Entropy of ternary arrays with restricted plaquette sums

Each site of the infinite square lattice holds 0, 1 or 2, and every 2×2 block must sum to 2, 3, 4, 5 or 6. All such arrays have weight 1. Bound κ = lim Z^(1/N), where Z sums these weights on a rectangle of N sites with free boundaries. The entropy per site is ln κ.

Bounds are rounded outwards (lower ones down, upper ones up), and the gaps between them come from the printed numbers.

Let λₙ and μₙ be the growth factors of Z per row on an open strip and on a cylinder, with rows of n sites. Building Z column by column instead uses a matrix S that is symmetric, because the weights are mirror symmetric. Rayleigh's principle for S, with half of a strip as trial vector, gives κ^(n−m) ≥ λₙ/λₘ for odd m < n, and tr Sⁿ gives κⁿ ≤ μₙ for even n (Calkin–Wilf).

Each growth factor is the top eigenvalue of a transfer matrix T. Rows equivalent under spatial symmetry or exchanging 0 with 2 form one class, as do those joined by a slash, which continue alike. Entry (i, j) sums the weights of all rows of class j that can follow one of class i. Rows that are forbidden, or that nothing can follow, are left out.

Strip of 1, on 0, 1: T = [2 1; 2 1], so λ₁ = 3.
Strip of 2, on 00, 01, 02/11: T = [1 2 3; 1 4 3; 2 4 3] has the characteristic factor x³ − 8x² − x + 6, so λ₂ ≈ 8.0315. Closing it changes nothing, so μ₂ = λ₂.
Strip of 3, on 000, 001, 002, 010/101, 011/021, 012, 020/111: T = [1 2 2 2 4 0 3; 1 2 2 2 6 1 3; 1 2 3 2 6 1 3; 1 2 2 4 8 2 3; 1 3 3 4 8 2 3; 0 2 2 4 8 2 3; 2 4 4 4 8 2 3] maps (18, 22, 23, 29, 31, 28, 34) to (392, 482, 505, 630, 675, 612, 738), so 738/34 ≤ λ₃ ≤ 505/23. Numerically, λ₃ ≈ 21.792.
Cylinder of 3, on 000, 001, 002, 011, 012, 111: T = [1 3 3 3 0 1; 1 3 3 4 4 1; 1 3 5 4 4 1; 1 4 4 6 6 1; 0 4 4 6 6 1; 2 6 6 6 6 1] maps (7, 11, 12, 15, 15, 18) to (139, 214, 238, 297, 290, 350), so 290/15 ≤ μ₃ ≤ 139/7. Numerically, μ₃ ≈ 19.598.
Cylinder of 4, on 0000, 0001, 0002, 0011, 0012, 0022, 0101, 0102/0111, 0112, 0121, 0202/1111: T = [1 4 4 4 0 0 2 8 0 0 3; 1 4 4 4 4 0 2 10 4 1 3; 1 4 5 4 6 2 2 10 4 1 3; 1 4 4 5 8 1 2 12 6 2 3; 0 2 3 4 9 2 2 12 6 2 3; 0 0 4 2 8 3 0 8 6 2 3; 1 4 4 4 8 0 4 16 8 4 3; 1 5 5 6 12 2 4 16 8 4 3; 0 4 4 6 12 3 4 16 8 4 3; 0 2 2 4 8 2 4 16 8 4 3; 2 8 8 8 16 4 4 16 8 4 3] maps (11, 16, 18, 21, 20, 16, 25, 28, 28, 24, 33) to (604, 876, 966, 1129, 1083, 861, 1358, 1546, 1517, 1311, 1813), so 966/18 ≤ μ₄ ≤ 1546/28. Numerically, μ₄ ≈ 54.532.

Each eigenvalue lies between a Rayleigh quotient and the largest ratio (Tv)ᵢ/vᵢ of a positive vector (Collatz–Wielandt), and what follows uses those enclosures unrounded, or the exact values. The table takes the best m, and gives the least gap so far in ln κ over the entropy, Δ ≈ 0.998 per site.
n | m | κ ≥ | κ ≤ | gap/Δ | time
2 | 1 | 2.6771 | 2.8340 | 5.7% | <0.01 s
3 | 1 | 2.6952 | – | 5.0% | <0.01 s
4 | 3 | 2.7125 | 2.7175 | 0.18% | <0.01 s
5 | 3 | 2.7127 | – | 0.18% | <0.01 s
6 | 5 | 2.71287 | 2.71322 | 0.013% | 0.01 s
7 | 5 | 2.71287 | – | 0.013% | <0.01 s
8 | 7 | 2.712880 | 2.712910 | 0.0011% | 0.08 s
9 | 7 | 2.712880 | – | 0.0011% | 0.07 s
10 | 9 | 2.7128807 | 2.7128835 | 0.00010% | 0.7 s
11 | 9 | 2.7128807 | – | 0.00010% | 0.7 s
12 | 11 | 2.71288071 | 2.71288100 | 1.1×10⁻⁵% | 10 s

Parity matters here: λ₃/λ₂ = 2.71338 exceeds κ and μ₃^(1/3) = 2.696 is below κ.

Altogether 0.99801106 ≤ ln κ ≤ 0.99801117. With activities exp(∓0.001) for state 1, μ₁₂ gives κ ≤ 2.71180433 and κ ≤ 2.71395879. By convexity, with κ ≥ 2.71288071, its share ρ of the sites obeys 0.39684 ≤ ρ ≤ 0.39732.